Order of two Bloch levels at H in a hexagonal lattice with space group P6/mmm

A particle in the infinite continuum has H = −∇² + V, with

V = −0.5 C₁
C₁ = [cos x + cos y + cos(x − y)] cos z

The coordinates are the phases bᵢ·r of the cell's reciprocal basis, so ∇² = ∂x² + ∂x∂y + ∂y² + 1.5∂z², with energies in units of ħ²b₁²/2m. Reciprocal vectors G = (h, j, l) have integer entries, and |G|² = h² + hj + j² + 1.5l².

At Bloch vectors ±k, with k = (1/3, 1/3, 1/2), sector A is even under (x, y, z) → (−x, −x + y, z), and odd under (−y, −x, z) and (x, y, −z). Sector B is even under (−x, −x + y, z) and (x, y, −z), and odd under (−x + y, y, z). Bound their lowest levels, E_A and E_B, and Δ = E_B − E_A.

Bounds are rounded outwards (lower ones down, upper ones up), and each term in a sum's upper bound is rounded up. Percentages, and bounds on Δ for this V, come from the printed numbers.

Term by term, V ≥ v = −(0.5×3) = −1.5.

Sector A has symmetrized waves of kinetic energy 17/24, 41/24, 65/24, …, of which six are needed.

function | kinetic energy t | mean square
f₁ = [sin(2x/3 − y/3) − sin(x/3 − 2y/3) − sin(x/3 + y/3)] sin(z/2) | 17/24 | 3/4
f₂ = [sin(4x/3 − 2y/3) − sin(2x/3 − 4y/3) − sin(2x/3 + 2y/3)] sin(z/2) | 41/24 | 3/4
f₃ = [sin(5x/3 − 4y/3) + sin(5x/3 − y/3) − sin(4x/3 − 5y/3) − sin(4x/3 + y/3) − sin(x/3 − 5y/3) − sin(x/3 + 4y/3)] sin(z/2) | 65/24 | 3/2
f₄ = [sin(2x/3 − y/3) − sin(x/3 − 2y/3) − sin(x/3 + y/3)] sin(3z/2) | 89/24 | 3/4
f₅ = [sin(4x/3 − 2y/3) − sin(2x/3 − 4y/3) − sin(2x/3 + 2y/3)] sin(3z/2) | 113/24 | 3/4
f₆ = [sin(5x/3 − 4y/3) + sin(5x/3 − y/3) − sin(4x/3 − 5y/3) − sin(4x/3 + y/3) − sin(x/3 − 5y/3) − sin(x/3 + 4y/3)] sin(3z/2) | 137/24 | 3/2

C₁f₁ = −(1/2) f₁ + (1/2) f₂ − (1/4) f₃ + (1/2) f₄ − (1/2) f₅ + (1/4) f₆
Vf₁ = 0.25 f₁ − 0.25 f₂ + 0.125 f₃ − 0.25 f₄ + 0.25 f₅ − 0.125 f₆

So f₁ has energy θ = 17/24 + 0.25 = 23/24, and squared couplings (after normalization) w₂ = 0.25² = 0.0625, w₃ = 0.125²×2 = 0.03125, w₄ = 0.25² = 0.0625, w₅ = 0.25² = 0.0625 and w₆ = 0.125²×2 = 0.03125. Orthogonal to f₁, H ≥ t + v ≥ 41/24 − 1.5 = 5/24. By the Schur complement, any E below 5/24 with Σ w/(t + v − E) ≤ θ − E is a lower bound. At E = 0.12 the sum is 0.0625/(53/600) + 0.03125/(653/600) + 0.0625/(1253/600) + 0.0625/(1853/600) + 0.03125/(2453/600) ≤ 0.708 + 0.029 + 0.030 + 0.021 + 0.008 = 0.796, and θ − E = 503/600, so E_A ≥ 0.12. Temple's inequality gives nothing from f₁, since 5/24, the bound on the sector's second level, doesn't exceed θ. V averages 0 in f₂, so f₁ + u f₂ has energy (23/24 − 0.5 u + (41/24) u²)/(1 + u²), and u = 0.3 gives E_A ≤ 0.89.

Sector B starts at t = 17/24, 41/24, 65/24, …, of which six are needed.

function | t | mean square
g₁ = [sin(2x/3 − y/3) − sin(x/3 − 2y/3) − sin(x/3 + y/3)] cos(z/2) | 17/24 | 3/4
g₂ = [sin(4x/3 − 2y/3) − sin(2x/3 − 4y/3) − sin(2x/3 + 2y/3)] cos(z/2) | 41/24 | 3/4
g₃ = [sin(5x/3 − 4y/3) + sin(5x/3 − y/3) − sin(4x/3 − 5y/3) − sin(4x/3 + y/3) − sin(x/3 − 5y/3) − sin(x/3 + 4y/3)] cos(z/2) | 65/24 | 3/2
g₄ = [sin(2x/3 − y/3) − sin(x/3 − 2y/3) − sin(x/3 + y/3)] cos(3z/2) | 89/24 | 3/4
g₅ = [sin(4x/3 − 2y/3) − sin(2x/3 − 4y/3) − sin(2x/3 + 2y/3)] cos(3z/2) | 113/24 | 3/4
g₆ = [sin(5x/3 − 4y/3) + sin(5x/3 − y/3) − sin(4x/3 − 5y/3) − sin(4x/3 + y/3) − sin(x/3 − 5y/3) − sin(x/3 + 4y/3)] cos(3z/2) | 137/24 | 3/2

C₁g₁ = (1/2) g₁ − (1/2) g₂ + (1/4) g₃ + (1/2) g₄ − (1/2) g₅ + (1/4) g₆
Vg₁ = −0.25 g₁ + 0.25 g₂ − 0.125 g₃ − 0.25 g₄ + 0.25 g₅ − 0.125 g₆

Here θ = 17/24 − 0.25 = 11/24, and w₂ = 0.25² = 0.0625, w₃ = 0.125²×2 = 0.03125, w₄ = 0.25² = 0.0625, w₅ = 0.25² = 0.0625 and w₆ = 0.125²×2 = 0.03125. E must stay below 41/24 − 1.5 = 5/24. At E = 0.02 the sum is 0.0625/(113/600) + 0.03125/(713/600) + 0.0625/(1313/600) + 0.0625/(1913/600) + 0.03125/(2513/600) ≤ 0.332 + 0.027 + 0.029 + 0.020 + 0.008 = 0.416, and θ − E = 263/600, so E_B ≥ 0.02. Temple fails, as 5/24 ≤ θ. V averages 0 in g₂, so g₁ + u g₂ has energy (11/24 + 0.5 u + (41/24) u²)/(1 + u²), and u = −0.19 gives E_B ≤ 0.42.

So far −0.87 ≤ Δ ≤ 0.3, which leaves the order open. Now let P project on a sector's n functions of least kinetic energy, listed above or not. Ritz's upper bound ignores the rest. Schur's lower bound keeps the couplings to them, but lowers V to −1.5 among them. Aronszajn's lowers W = V + 1.5 ≥ 0 to WP(PWP)⁻¹PW, and also bounds the second level, which Temple's inequality needs.

sector | n | Ritz (upper) | Schur | Aronszajn | Temple | (upper − best lower)/splitting | time
A | 1 | 0.96 | 0.12 | 0.16 | no bound | 156% | 5 ms
A | 3 | 0.876 | 0.826 | 0.829 | 0.741 | 9.2% | 5 ms
A | 8 | 0.84808 | 0.84730 | 0.84731 | 0.84218 | 0.15% | 6 ms
A | 19 | 0.847485 | 0.847466 | 0.847466 | 0.847235 | 0.0037% | 6 ms
A | 43 | 0.84746833 | 0.84746828 | 0.84746828 | 0.84746719 | 9.7×10⁻⁶% | 9 ms
B | 1 | 0.46 | 0.02 | 0.07 | −2.72 | 76% | 5 ms
B | 3 | 0.391 | 0.300 | 0.311 | 0.216 | 16% | 5 ms
B | 8 | 0.3357 | 0.3344 | 0.3345 | 0.3294 | 0.23% | 5 ms
B | 19 | 0.334667 | 0.334631 | 0.334632 | 0.334349 | 0.0068% | 6 ms
B | 43 | 0.33463540 | 0.33463528 | 0.33463528 | 0.33463367 | 2.3×10⁻⁵% | 8 ms

Hence −0.51283305 ≤ Δ ≤ −0.51283288, and B is lower. Among all the levels at this k (uncertified), E_A is band 6 and E_B is band 1.

First-order perturbation theory gives Δ = −0.5. Second order gives 23/24 − 0.0625/1 − 0.03125/2 − 0.0625/3 − 0.0625/4 − 0.03125/5 ≈ 0.8375 for A, which is provably too low, by about 1.9% of |Δ|. For B it gives 11/24 − 0.0625/1 − 0.03125/2 − 0.0625/3 − 0.0625/4 − 0.03125/5 ≈ 0.3375, which is provably too high, by about 0.56% of |Δ|.

With λV in place of V, second order predicts Δ ≈ −0.5 λ.

λ | predicted | certified Δ
−1 | 0.500 | [0.512, 0.513]
0.25 | −0.125 | [−0.126, −0.125]
0.5 | −0.250 | [−0.252, −0.251]
1 | −0.500 | [−0.513, −0.512]
2 | −1.00 | [−1.09, −1.08]
4 | −2.00 | [−2.38, −2.37]